Stability against breakup of charges (+3, −4, +3, −2) of masses (3, 1.5, 1, 1) in a plane

Four point charges move in a continuous plane, with H = Σ pᵢ²/2mᵢ + Σᵢ<ⱼ qᵢqⱼ/rᵢⱼ and ħ = 1. Particles 1 to 4 have charges +3, −4, +3, −2 and masses 3, 1.5, 1, 1. E is the bottom of the spectrum, at zero total momentum. Labels such as 12 name groups of particles. Is there a bound state, and by how much?

All bounds are rounded outwards (lower ones down, upper ones up). Percentages come from the printed numbers and, except the first trial function's, are rounded down.

By the HVZ theorem the continuum starts at the lowest breakup into two fragments. A trial energy proves binding only against lower bounds on those. A fragment with no attraction counts as 0, and a pair with attraction −g/r and ν = 1/mᵢ + 1/mⱼ has −2g²/ν. Triples are bounded below by a verified local energy (Barta) or by their pairs. Upper bounds come from Gaussians or from their own breakups. Rounded outwards:
12: g = 12, ν = 1, energy −288
14: g = 6, ν = 4/3, energy −54
23: g = 12, ν = 5/3, energy −172.8
34: g = 6, ν = 2, energy −36
123: [−317.48, −315.86], at least 9.6% below its pair 12
124: [−288.46, −288.00], not shown to be below its pair 12
134: [−54.09, −54.00], not shown to be below its pair 14
234: [−173.05, −172.80], not shown to be below its pair 23

The breakups are:
fragments | their charges | energy
12 + 34 | −1, +1 | −324
123 + 4 | +2, −2 | [−317.48, −315.86]
124 + 3 | −3, +3 | [−288.46, −288.00]
14 + 23 | +1, −1 | −226.8
234 + 1 | −3, +3 | [−173.05, −172.80]
134 + 2 | +4, −4 | [−54.09, −54.00]
13 + 24 | +6, −6 | 0
The lowest is 12 + 34. If the lowest breakup has oppositely charged fragments, their 1/r tail binds them. Here every breakup is of that type. So the system is bound whatever a trial function gives.

A first trial function is exp(−Σ aᵢⱼrᵢⱼ²), with a₁₂ = 230, a₁₄ = 1.1, a₂₃ = 1.5, a₃₄ = 14 and the rest zero. Its kinetic energy is Σaν ≈ (230 × 1 + 1.1 × 4/3 + 1.5 × 5/3 + 14 × 2) ≈ 262. Each ⟨1/r⟩ is √(2π/Ω), where Ω is the pair's resistance in a network of conductances aᵢⱼ: Ω₁₂ = 0.004336, Ω₁₃ = 0.3984, Ω₁₄ = 0.4087, Ω₂₃ = 0.3976, Ω₂₄ = 0.4082, Ω₃₄ = 0.06834. The potential energy is −12 × 38.07 + 9 × 3.971 − 6 × 3.921 − 12 × 3.975 + 8 × 3.923 − 6 × 9.589 ≈ −518. The total, about −256, is 21% short of −324.00.

Sums of such Gaussians, with every aᵢⱼ locally optimized as a random search adds terms, under a growing cap on their widths, give in ball arithmetic the upper bounds U. Margins are relative, and rounded down.
Gaussians | U | margin below −324.00 | seconds
1 | −256 | −21.0% | 0.03
3 | −314 | −3.09% | 0.1
8 | −331 | 2.16% | 0.3
20 | −340.13 | 4.97% | 0.9
60 | −342.53 | 5.71% | 2.5
200 | −342.80 | 5.80% | 9.6

U first passes −324.00 with eight Gaussians. The system is bound, by at least 18.8. A separate splitting of H into triples gives E ≥ −364.4, so the binding energy is at most 40.4.

In the last trial state (⟨1/r⟩ is rounded so as to raise the energy, and ⟨r⟩ is uncertified):
pairs | qᵢqⱼ | ⟨1/r⟩ | ⟨r⟩ | ⟨r⟩ of the pair alone
12 | −12 | 45.005 | 0.0460 | 0.0417
13 | +9 | 12.120 | 0.140 | –
14 | −6 | 9.4567 | 0.193 | 0.111
23 | −12 | 16.366 | 0.133 | 0.0694
24 | +8 | 8.2903 | 0.197 | –
34 | −6 | 11.301 | 0.173 | 0.167